SU(4) electrons at fillings 1/2, 9/10 and 7/3 of the n = 1 Landau level, with Rytova–Keldysh screening

Electrons with four degenerate flavours on the infinite plane are confined to the n = 1 Landau level, with ν particles per flux quantum. Lengths are in magnetic lengths ℓ, and energies in e²/ℓ. The sheet is polarizable, with screening length 6. The pair potential is v(r) = ∫₀^∞ exp(−z) dz/√(r² + 36z²), with transform v̂(k) = 2π/(k(1 + 6k)). The level's form factor is F = 1 − (1/2)x, with x = k². We bound ε, the least interaction energy per particle less the uniform mean field, over all flavour states, in this projected model.

Bounds are rounded outwards: lower ones and their terms down, and upper ones (the trial states' energies) up. Gaps and percentages come from the printed numbers.

The guiding centres Rⱼ have a structure factor s = ⟨|Σⱼ exp(ik·Rⱼ)|²⟩/N ≥ 0, averaged over angles and without the mean density's peak. Write x = k² and [f] = ∫s f exp(−x/2) dx. A particle has on average aₘ = 2ν − 2(−1)ᵐ + [Lₘ] ≥ 0 partners of relative angular momentum m, with Laguerre's Lₘ(x). Swapping a pair's flavours gives −(−1)ᵐ, so the SU(4) generators' structure factor, also nonnegative, has moments [Lₘ]′ = 15/2 − (5/4)aₘ for even m and −15/2 + (3/4)aₘ for odd m. Pairs of holes can't be negative in number either, so aₘ ≥ 20 − 40/ν for odd m and 12 − 24/ν for even m. With U = (1 − (1/2)x)² v̂/(4π), ε = ε₀ + [U]/2, where ε₀ = −½∫U exp(−x/2) dx = −0.135885, rounded down. Since s ≥ 0, any W ≤ U has [W] ≤ [U], and any Y ≥ 0 has [Y] ≥ 0. A certificate is a W whose moment the constraints bound from below. Interval arithmetic proves each inequality for all x > 0.

ν = 1/2.
W = 0.0058L₀ + 0.0055L₂ + 0.0011L₃ = 0.0124 − 0.0143x + 0.0088x²/2 − 0.0011x³/6 ≤ U

x | 0.5 | 1 | 2.1 | 4 | 7 | 9.9 | 15
U | 0.07587 | 0.01786 | 0.00009 | 0.01923 | 0.07000 | 0.1247 | 0.2250
W | 0.00633 | 0.00232 | 0.00008 | 0.01387 | 0.06502 | 0.1242 | 0.1692

So [W] = 0.0204 − 0.0248ν + 0.0058a₀ + 0.0055a₂ + 0.0011a₃, and ε ≥ −0.13589 + 0.00400 = −0.13189.

ν = 9/10.
W = 0.00271L₀ + 0.00274L₂ + 0.00004L₅ = 0.00549 − 0.00568x + 0.00314x²/2 − 0.0004x³/6 + 0.0002x⁴/24 − 0.00004x⁵/120 ≤ U

x | 0.5 | 1 | 2 | 2.2 | 4 | 8.8 | 16.7
U | 0.07587 | 0.01786 | 0 | 0.00034 | 0.01923 | 0.1036 | 0.2590
W | 0.00303 | 0.00132 | −7×10⁻⁷ | 0.00006 | 0.00542 | 0.06404 | 0.2532

So [W] = 0.01082 − 0.01098ν + 0.00271a₀ + 0.00274a₂ + 0.00004a₅, and ε ≥ −0.135885 + 0.000469 = −0.135416.

ν = 7/3. No short certificate was found that gains much.

Upper bounds come from Hartree–Fock states with full flavours and one partly filled. Uniform occupation f of a flavour gives its particles fε₀.

State | ν = 1/2 | ν = 9/10 | ν = 7/3
uniform occupation | −0.0679 | −0.12229 | −0.12294
stripes | −0.1218 (period 5.2) | −0.13115 (period 7.5) | −0.13302 (period 5.3)
triangular Wigner crystal | −0.1226 | −0.13286 (of holes) | −0.13377
triangular crystal of 2-particle bubbles | −0.1239 | −0.12961 (of holes) | −0.13364
triangular crystal of 3-particle bubbles | −0.1230 | – | −0.13268

Optimized lower bounds follow, first from the pair constraints up to a given m, and last with one group of them left out.

Constraints | ν = 1/2 | ν = 9/10 | ν = 7/3 | Time
s ≥ 0 alone | −0.1359 | −0.13589 | −0.13589 | –
m ≤ 1 | −0.1359 | −0.13589 | −0.13589 | 0.04 s
m ≤ 3 | −0.1319 | −0.13565 | −0.13589 | 0.1 s
m ≤ 5 | −0.1319 | −0.13541 | −0.13589 | 0.06 s
m ≤ 7 | −0.1319 | −0.13541 | −0.13589 | 0.09 s
m ≤ 11 | −0.1319 | −0.13541 | −0.13589 | 0.1 s
m ≤ 15 | −0.1319 | −0.13541 | −0.13589 | 0.2 s
m ≤ 19 | −0.1319 | −0.13541 | −0.13589 | 0.2 s
m ≤ 19 without aₘ ≥ 0 | −0.1359 | −0.13589 | −0.13589 | –
m ≤ 19 without the flavour channel | −0.1319 | −0.13541 | −0.13589 | –
m ≤ 19 without hole pairs | – | – | −0.13589 | –

With gaps relative to the best trial energy:
At ν = 1/2, −0.13189 ≤ ε ≤ −0.1239 (6.4%); at maximal polarization, the pair constraints of the one partly filled flavour give ε ≥ −0.1318.
At ν = 9/10, −0.13541 ≤ ε ≤ −0.13286 (1.9%); at maximal polarization, the pair constraints of the one partly filled flavour give ε ≥ −0.13316.
At ν = 7/3, −0.13589 ≤ ε ≤ −0.13377 (1.6%); at maximal polarization, the pair constraints of the one partly filled flavour give ε ≥ −0.13496.

The first amplitudes at the relaxations' optima are uncertified, and 0 means under 0.0005. They're left out for ν = 7/3.

m | 0 | 1 | 2 | 3 | 4 | 5 | 6 | 7
pseudopotential Vₘ | 0.241 | 0.210 | 0.197 | 0.177 | 0.163 | 0.152 | 0.143 | 0.136
ν = 1/2: aₘ with pair constraints | 0 | 1.40 | 0 | 0 | 0.16 | 5.50 | 0 | 1.09
in the best trial state | 0 | 1.46 | 0 | 1.64 | 0 | 2.28 | 0 | 2.47
ν = 9/10: aₘ with pair constraints | 0 | 3.54 | 0 | 2.24 | 3.18 | 0 | 1.21 | 5.82
in the best trial state | 0 | 3.56 | 0 | 3.56 | 0 | 3.56 | 0 | 3.56